Bounding H² instead of H: seven Pauli strings on five qubits

Each site has a spin ½ with Pauli matrices X, Y, Z, and a string is a product of these. Enclose the lowest eigenvalue E₀ of
  (a) H = −Z₅ + X₁X₃ + Z₁Z₅ + X₂X₄ − Z₄Y₅ − Z₁X₄X₅ + Z₂Z₃Z₄
  (b) H = 4Z₅ − X₁X₃ − 4Z₁Z₅ + 3X₂X₄ + 2Z₄Y₅ − Z₁X₄X₅ − 3Z₂Z₃Z₄

Bounds are rounded outwards (lower ones down, upper ones up). Percentages come from the rounded numbers as printed.

(a) A sum Σ aP of mutually anticommuting strings squares to Σ a², so it is at least −√(Σ a²). Splitting the terms into such groups,
  X₁X₃ + Z₂Z₃Z₄ − Z₁X₄X₅ ≥ −√(1 + 1 + 1) = −√3
  Z₁Z₅ − Z₄Y₅ ≥ −√(1 + 1) = −√2
  X₂X₄ − Z₅ ≥ −2 (term by term)
and E₀ ≥ −2 − √2 − √3 ≥ −5.1463.

In H², only commuting pairs leave cross terms:
  2(−Z₅)(X₁X₃) = −2X₁X₃Z₅
  2(−Z₅)(Z₁Z₅) = −2Z₁
  2(−Z₅)(X₂X₄) = −2X₂X₄Z₅
  2(−Z₅)(Z₂Z₃Z₄) = −2Z₂Z₃Z₄Z₅
  2(X₁X₃)(X₂X₄) = 2X₁X₂X₃X₄
  2(X₁X₃)(−Z₄Y₅) = −2X₁X₃Z₄Y₅
  2(Z₁Z₅)(X₂X₄) = 2Z₁X₂X₄Z₅
  2(Z₁Z₅)(Z₂Z₃Z₄) = 2Z₁Z₂Z₃Z₄Z₅
  2(X₂X₄)(−Z₁X₄X₅) = −2Z₁X₂X₅
  2(X₂X₄)(Z₂Z₃Z₄) = −2Y₂Z₃Y₄
  2(−Z₄Y₅)(−Z₁X₄X₅) = 2Z₁Y₄Z₅
  2(−Z₄Y₅)(Z₂Z₃Z₄) = −2Z₂Z₃Y₅
So H² = 7 − 2X₁X₃Z₅ − 2Z₁ − 2X₂X₄Z₅ − 2Z₂Z₃Z₄Z₅ + 2X₁X₂X₃X₄ − 2X₁X₃Z₄Y₅ + 2Z₁X₂X₄Z₅ + 2Z₁Z₂Z₃Z₄Z₅ − 2Z₁X₂X₅ − 2Y₂Z₃Y₄ + 2Z₁Y₄Z₅ − 2Z₂Z₃Y₅.

Grouping again,
  2X₁X₂X₃X₄ − 2Y₂Z₃Y₄ − 2Z₁X₂X₅ ≤ √(4 + 4 + 4) = 2√3
  −2X₁X₃Z₅ + 2Z₁X₂X₄Z₅ + 2Z₁Y₄Z₅ − 2X₁X₃Z₄Y₅ ≤ √(4 + 4 + 4 + 4) = 4
  2Z₁Z₂Z₃Z₄Z₅ − 2Z₂Z₃Y₅ ≤ √(4 + 4) = 2√2
  −2Z₁ − 2X₂X₄Z₅ − 2Z₂Z₃Z₄Z₅ ≤ 6 (term by term)
Thus H² ≤ 17 + 2√2 + 2√3 and E₀ ≥ −4.8263.

For an upper bound, take these blocks side by side (unnormalized, with Z = 1 on ↑):
  |↑↓⟩ − 4|↓↑⟩ on sites 1 and 3, with ⟨Z₁⟩ = −15/17, ⟨Z₃⟩ = 15/17, ⟨X₁X₃⟩ = −8/17
  |↑↑↓⟩ − 6|↑↓↑⟩ + i|↑↓↓⟩ + 6|↓↑↑⟩ + i|↓↑↓⟩ − |↓↓↓⟩ on sites 2, 4 and 5, with ⟨Z₅⟩ = 17/19, ⟨X₂X₄⟩ = ⟨Z₂Z₄⟩ = −18/19, ⟨X₄X₅⟩ = −6/19, ⟨Z₄Y₅⟩ = 6/19
A term's mean is the product of its parts' means in the blocks. This gives ⟨H⟩ = −17/19 − 8/17 + (−15/17)·(17/19) − 18/19 − 6/19 − (−15/17)·(−6/19) + (−18/19)·(15/17) = −1464/323 ≤ −4.5325.

Hence −4.8263 ≤ E₀ ≤ −4.5325, a gap of 6.5% of the trial energy's depth below the spectrum's mean (at 0). Numerically (uncertified) E₀ ≈ −4.5707, so the lower bound has 87% of the slack.

(b) Grouping the terms,
  −X₁X₃ − Z₁X₄X₅ − 4Z₁Z₅ ≥ −√(1 + 1 + 16) = −3√2
  4Z₅ + 2Z₄Y₅ ≥ −√(16 + 4) = −2√5
  3X₂X₄ − 3Z₂Z₃Z₄ ≥ −6 (term by term)
and E₀ ≥ −6 − 3√2 − 2√5 ≥ −14.7148.

The cross terms are
  2(4Z₅)(−X₁X₃) = −8X₁X₃Z₅
  2(4Z₅)(−4Z₁Z₅) = −32Z₁
  2(4Z₅)(3X₂X₄) = 24X₂X₄Z₅
  2(4Z₅)(−3Z₂Z₃Z₄) = −24Z₂Z₃Z₄Z₅
  2(−X₁X₃)(3X₂X₄) = −6X₁X₂X₃X₄
  2(−X₁X₃)(2Z₄Y₅) = −4X₁X₃Z₄Y₅
  2(−4Z₁Z₅)(3X₂X₄) = −24Z₁X₂X₄Z₅
  2(−4Z₁Z₅)(−3Z₂Z₃Z₄) = 24Z₁Z₂Z₃Z₄Z₅
  2(3X₂X₄)(−Z₁X₄X₅) = −6Z₁X₂X₅
  2(3X₂X₄)(−3Z₂Z₃Z₄) = 18Y₂Z₃Y₄
  2(2Z₄Y₅)(−Z₁X₄X₅) = −4Z₁Y₄Z₅
  2(2Z₄Y₅)(−3Z₂Z₃Z₄) = −12Z₂Z₃Y₅
So H² = 56 − 8X₁X₃Z₅ − 32Z₁ + 24X₂X₄Z₅ − 24Z₂Z₃Z₄Z₅ − 6X₁X₂X₃X₄ − 4X₁X₃Z₄Y₅ − 24Z₁X₂X₄Z₅ + 24Z₁Z₂Z₃Z₄Z₅ − 6Z₁X₂X₅ + 18Y₂Z₃Y₄ − 4Z₁Y₄Z₅ − 12Z₂Z₃Y₅.

Grouping again,
  −32Z₁ − 8X₁X₃Z₅ − 4X₁X₃Z₄Y₅ ≤ √(1024 + 64 + 16) = 4√69
  −6X₁X₂X₃X₄ − 6Z₁X₂X₅ − 24Z₁X₂X₄Z₅ ≤ √(36 + 36 + 576) = 18√2
  −24Z₂Z₃Z₄Z₅ − 4Z₁Y₄Z₅ − 12Z₂Z₃Y₅ ≤ √(576 + 16 + 144) = 4√46
  18Y₂Z₃Y₄ + 24X₂X₄Z₅ + 24Z₁Z₂Z₃Z₄Z₅ ≤ 66 (term by term)
Thus H² ≤ 122 + 18√2 + 4√46 + 4√69 and E₀ ≥ −14.4157.

For an upper bound, start from the uniform mixture with Z₁ = X₂X₄ = Z₅ = −1, Z₂Z₃Z₄ = 1. With c = cos θ and s = sin θ, U = exp(iθG/2) has U†PU = cP + i·sPG if P anticommutes with G. Apply U for
  G = Z₄X₅, c₁ = 40/41, s₁ = 9/41
Only products of the fixed strings have nonzero means in the starting state, so ⟨Z₅⟩ = ⟨X₂X₄⟩ = −c₁ = −40/41, ⟨X₁X₃⟩ = ⟨Z₁X₄X₅⟩ = 0, ⟨Z₁Z₅⟩ = c₁ = 40/41, ⟨Z₄Y₅⟩ = −s₁ = −9/41, ⟨Z₂Z₃Z₄⟩ = 1. This gives ⟨H⟩ = 4·(−40/41) − 4·(40/41) + 3·(−40/41) + 2·(−9/41) − 3 = −581/41 ≤ −14.1707.

Hence −14.4157 ≤ E₀ ≤ −14.1707, a gap of 1.7% of the trial energy's depth below the spectrum's mean (at 0). Numerically E₀ ≈ −14.2995, so the upper bound has 53% of the slack.